How many s, p, d, f and g electrons does Lu¹⁴⁺ have?

The lutetium ion Lu¹⁴⁺ has 57 electrons and a fixed nucleus, with H = Σᵢ(−½∇ᵢ² − 71/rᵢ) + W (continuum, nonrelativistic, atomic units), where W sums 1/rᵢⱼ over 1596 pairs. Let n count the electrons with orbital angular momentum l. Bound ⟨n⟩ in an exact ground state, of energy E.

Bounds are rounded outwards (lower ones down, upper ones up). The gap and percentages come from the printed numbers.

The Hartree–Fock determinant [Kr] 4d¹⁰ 4f¹¹ ⁴I° gives E ≤ −13788. So for any number t, a lower bound L on H + tn gives, in the ground state, t⟨n⟩ ≥ L − E ≥ L + 13788. Smearing the 57 electrons to Gaussians of width s lowers their repulsion, and their difference from a screening charge (charges q shaped like exp(−r²/a²)) has a positive Coulomb energy. Dropping that square gives Onsager's inequality W ≥ Σᵢu(rᵢ) − D, with u(r) = maxₛ[Σq erf(r/√(a² + s²))/r − 1/(√(2π)s)] and D = ΣΣqq′/√(π(a² + a′²)). That leaves independent electrons, whose lowest levels we add up. At t = 0, (q, a) = (1.7, 0.021), (6.2, 0.06), (16.5, 0.16), (32.2, 0.45) gives D ≤ 4855.84 (the unrounded sum of self-energies near 54.9, 256, 679, 919 and cross terms near 187, 196, 137, 676, 496, 1255). At a few radii, with one term for each Gaussian and the smeared electron's self-energy last, adding the terms as rounded:

r | best s | u(r) | screened charge 71 − ru
0.01 | 0.014 | 72 + 113 + 116 + 81 − 28 = 354 | 67.5
0.02 | 0.017 | 60 + 108 + 115 + 81 − 23 = 341 | 64.2
0.05 | 0.026 | 32.8 + 89.3 + 111.3 + 80.3 − 15.3 = 298.4 | 56.1
0.1 | 0.040 | 17.0 + 58.9 + 100.5 + 79.1 − 10.0 = 245.5 | 46.5
0.2 | 0.067 | 8.5 + 30.9 + 74.0 + 75.0 − 6.0 = 182.4 | 34.5
0.5 | 0.15 | 3.40 + 12.40 + 32.96 + 55.64 − 2.66 = 101.74 | 20.1
1 | 0.35 | 1.70 + 6.20 + 16.50 + 31.78 − 1.14 = 55.04 | 16.0

Lower bounds on the filled levels of −½∇² − 71/r + u are 1s² −2182.54, 2s² −368.49, 2p⁶ −354.41, 3s² −92.71, 3p⁶ −86.01, 3d¹⁰ −73.21, 4s² −27.41, 4p⁶ −24.57, 4d¹⁰ −19.30, 4f¹¹ −12.34, so E ≥ −9193.08 − 4855.84 ≥ −14049. That gap, 261 or 1.9% of the upper bound's size, gets divided by t, so t can't be small, while a large t distorts the atom.

The term tn shifts every level of one l by t, so t > 0 bounds the count from below and t < 0 from above. Each time the screening is refitted and the levels are refilled. An l that the determinant leaves empty is only lowered. The table has the best t tried from a round series, and, if that gives information, a smaller and a larger one.

l | t | L | count
s | 150 | −13255 | ≥ 3.5
s | 300 | −12655 | ≥ 3.7
s | 700 | −11720 | ≥ 2.9
s | −15 | −14224 | ≤ 29.1
s | −30 | −14499 | ≤ 23.7
s | −70 | −15699 | ≤ 27.3
p | 30 | −13610 | ≥ 5.9
p | 70 | −13129 | ≥ 9.4
p | 150 | −12569 | ≥ 8.1
p | −15 | −14417 | ≤ 42.0
p | −30 | −14891 | ≤ 36.8
p | −70 | −16502 | ≤ 38.8
d | 30 | −13662 | ≥ 4.2
d | 70 | −13265 | ≥ 7.4
d | 150 | −13157 | ≥ 4.2
d | −15 | −14449 | ≤ 44.1
d | −30 | −14933 | ≤ 38.2
d | −70 | −16488 | ≤ 38.6
f | 3000 | −14007 | ≥ −0.1 (no information)
f | −15 | −14245 | ≤ 30.5
f | −30 | −14609 | ≤ 27.4
f | −70 | −15769 | ≤ 28.3
g | −15 | −14101 | ≤ 20.9
g | −30 | −14336 | ≤ 18.3
g | −70 | −15453 | ≤ 23.8

With the s levels raised by 300, (q, a) = (1.9, 0.022), (6.3, 0.063), (15.1, 0.16), (33.1, 0.45) gives D ≤ 4739.92 and, per electron, the lower bounds 1s² −1887.17, 2p⁶ −358.60, 3p⁶ −88.58, 3d¹⁰ −76.08, 2s² −72.51, 4p⁶ −25.49, 4d¹⁰ −20.22, 4f¹⁴ −13.21, 5p −10.93, so H + tn ≥ −7914.25 − 4739.92 ≥ −12655. Compared with t = 0, the filling has 3 more in 4f and 1 more in 5p, with 2 fewer in 3s and 2 fewer in 4s. Hence the s count is ≥ (−12655 + 13788)/300 ≥ 3.7.

With the p levels raised by 70, (q, a) = (2, 0.022), (7.6, 0.069), (18.9, 0.19), (27.8, 0.5) gives D ≤ 4740.91 and, per electron, the lower bounds 1s² −2185.90, 2s² −371.38, 2p⁶ −287.46, 3s² −94.87, 3d¹⁰ −75.53, 4s² −29.02, 4d¹⁰ −20.88, 3p⁶ −18.23, 4f¹⁴ −13.83, 5s² −12.27, 5d −9.28, so H + tn ≥ −8388.02 − 4740.91 ≥ −13129. Compared with t = 0, the filling has 3 more in 4f, 2 more in 5s and 1 more in 5d, with 6 fewer in 4p. Hence the p count is ≥ (−13129 + 13788)/70 ≥ 9.4.

With the d levels lowered by 30, (q, a) = (3.1, 0.027), (12.4, 0.097), (20.5, 0.26), (20.3, 0.95) gives D ≤ 4179.91 and, per electron, the lower bounds 1s² −2197.29, 2s² −383.50, 2p⁶ −369.41, 3d¹⁰ −118.37, 3s² −107.80, 3p⁶ −101.14, 4d¹⁰ −60.43, 5d¹⁰ −42.92, 4s² −38.63, 6d⁷ −36.84, so H + tn ≥ −10752.82 − 4179.91 ≥ −14933. Compared with t = 0, the filling has 10 more in 5d and 7 more in 6d, with 6 fewer in 4p and 11 fewer in 4f. Hence the d count is ≤ (−14933 + 13788)/(−30) ≤ 38.2.

Taking the best rows, and that each count lies between 0 and 57:

l | determinant | certified
s | 2 + 2 + 2 + 2 | 3.7 to 23.7
p | 6 + 6 + 6 | 9.4 to 36.8
d | 10 + 10 | 7.4 to 38.2
f | 11 | 0.0 to 27.4
g | 0 | 0.0 to 18.3

The lower bounds account for 20.5 of the 57 electrons, or 36%. The table shows a positive mean count for s, p and d, and leaves that open for f and g.